The Hartree–Fock weight in BeB⁺, from energy moments

BeB⁺ has a bond of 2.21 Å, with z pointing from Be to B. Ĥ is the Coulomb Hamiltonian of 4 electrons in all 16 6-31G orbitals outside a frozen core of 4 electrons, where Hartree–Fock (RHF) fills 3σ² 4σ². Its rounded integrals define a finite-basis problem, not the continuum one. Energies are in mEh, with totals counted from E(RHF) = −38.846 Eh. The Fock levels are 3σ −801 (75% on B), 4σ −539 (54% on B), 5σ −228 (71% on Be), 1π −201 (54% on B), 2π −99 (54% on Be), 6σ 8, 7σ 211, 3π 217, 8σ 227, 9σ 410, 4π 415 and 10σ 607. Percentages are uncertified weights of orbitals on atoms and, below, of vectors in excitations i → a of the RHF determinant (only the largest are listed).

ψ is the lowest of 1568 ¹A₁ states (in C₂v), with energy E₀. Bound w = |⟨Φ|ψ⟩|², for the RHF determinant Φ, from its Lanczos coefficients a_k (diagonal) and b_k, which encode its energy moments, and a sharp floor under the second level. Bounds are rounded outwards. Widths are taken from the printed bounds; other table entries, intermediate steps and diagnostics use unrounded values.

As exceptions, (V/D)², the share of the variance and the share of the slack come from the printed numbers.

The second ¹A₁ level (57% 4σ → 5σ), rounded down, is β = 48. A verified Cholesky factorization of Ĥ − β plus a rank-one term proves that only ψ lies below it (this step needs the whole matrix, and is not timed below). So w is Φ's whole weight below 48. These are the heaviest excitations in ψ, each with the norm V and mean energy D of its part of ĤΦ, and the first-order weight (V/D)² (all uncertified):
excitation | coupling V | energy D | (V/D)² | weight in ψ
4σ² → 5σ² | 78 | 271 | 0.083 | 0.069
3σ 4σ → 1π 2π | 82 | 689 | 0.014 | 0.021
4σ² → 1π² | 39 | 211 | 0.034 | 0.018
4σ → 5σ | 0 | – | 0 | 0.017
3σ² → 1π² | 76 | 725 | 0.011 | 0.0099

Their V² make up 29% of the variance, b₁² = 262.85². With a₁ = 0, Cantelli's inequality gives w ≥ 48²/(48² + 262.85²) ≈ 0.032. Next, a₂ = 961.33, so the Ritz values are 480.665 ∓ √(480.665² + 262.85²) = −67.18 and 1028.51. As E₀ is below the first, averaging (Ĥ − 1028.51)² in Φ gives w ≤ (262.85² + 1028.51²)/1095.69² ≈ 0.939 (Gauss). For the other side, the pivots of the Lanczos matrix minus β start from d₁ = −48, with d₂ = 961.33 − 48 + 262.85²/48 = 2352.7. Closing the chain with a* = β + b₂²/d₂ = 48 + 613.20²/2352.7 = 207.8 makes β an eigenvalue, with the levels −222.6, 48 and 1343.8 (Gauss–Radau) and the lowest eigenvector (1, −0.8469, 1.2065). No spectrum with these moments has less weight below β (Chebyshev–Markov–Stieltjes), so w ≥ 1/(1 + 0.8469² + 1.2065²) ≈ 0.315.

Repeating this for 10 steps (10 ms to find a_k and b_k), the lowest levels also enclose E₀ (Lehmann, Ritz). The last column uses the uncertified w = 0.8025:
k | a_k | b_k | d_k | a* | E₀ ≥ | E₀ ≤ | w ≥ | w ≤ | width/(1 − w)
1 | 0 | 263 | −48 | −1391 | −1439.4 | 0 | 0.032 | 1 | 4.9
2 | 961 | 613 | 2353 | 208 | −222.7 | −67.1 | 0.315 | 0.939 | 3.2
3 | 1506 | 796 | 1298 | 536 | −128.6 | −85.2 | 0.584 | 0.893 | 1.6
4 | 1848 | 1009 | 1311 | 824 | −107.8 | −91.3 | 0.713 | 0.867 | 0.78
5 | 1953 | 1013 | 1129 | 957 | −101.7 | −94.3 | 0.766 | 0.849 | 0.42
6 | 1840 | 956 | 883 | 1083 | −99.9 | −96.3 | 0.786 | 0.833 | 0.24
7 | 1922 | 931 | 839 | 1081 | −99.2 | −97.5 | 0.794 | 0.820 | 0.13
8 | 1885 | 937 | 804 | 1140 | −98.89 | −98.13 | 0.798 | 0.812 | 0.071
9 | 2000 | 913 | 860 | 1018 | −98.76 | −98.43 | 0.8003 | 0.8068 | 0.033
10 | 1873 | 948 | 855 | 1099 | −98.71 | −98.55 | 0.8012 | 0.8046 | 0.017

At k = 3, 71% of the slack is in the lower bound, whose spectrum puts 0.35 at 48. The true second level has 0.047, and the heaviest excited levels have 0.047 at 48 (57% 4σ → 5σ), 0.016 at 79 (63% 4σ² → 1π²) and 0.016 at 128 (27% 4σ² → 5σ²), uncertified. Lowering β to −25 or −69 would leave w ≥ 0.240 or 0.010. Knowing E₀ = −98.65 would give Eckart's w ≥ 48/146.65 ≈ 0.327, and Gordon's w ≤ 1/(1 + (98.65/262.85)²) ≈ 0.877, and then [0.697, 0.841] at k = 2, [0.772, 0.825] at k = 3 and [0.791, 0.814] at k = 4.

Varying Be–B, with new orbitals each time:
Be–B | b₁ | a₂ | b₂ | β | w ≥ (Cantelli) | w at k = 2 | w later | heaviest excitation
1.90 Å | 269 | 1069 | 666 | 23 | 0.007 | [0.202, 0.947] | [0.7675, 0.7718] at k = 11 | 7.6% 4σ² → 5σ²
2.21 Å | 263 | 961 | 613 | 48 | 0.032 | [0.315, 0.939] | [0.8012, 0.8046] at k = 10 | 6.9% 4σ² → 5σ²
2.60 Å | 256 | 871 | 571 | 57 | 0.047 | [0.357, 0.931] | [0.8203, 0.8244] at k = 9 | 5.7% 4σ² → 5σ²
3.00 Å | 253 | 818 | 544 | 25 | 0.009 | [0.239, 0.926] | [0.8278, 0.8328] at k = 9 | 3.7% 4σ² → 5σ²
3.50 Å | 251 | 780 | 526 | −7 | none | [0.117, 0.921] | [0.8318, 0.8350] at k = 10 | 4.1% 3σ² → 1π²

So w rises at each step up to 3.00 Å.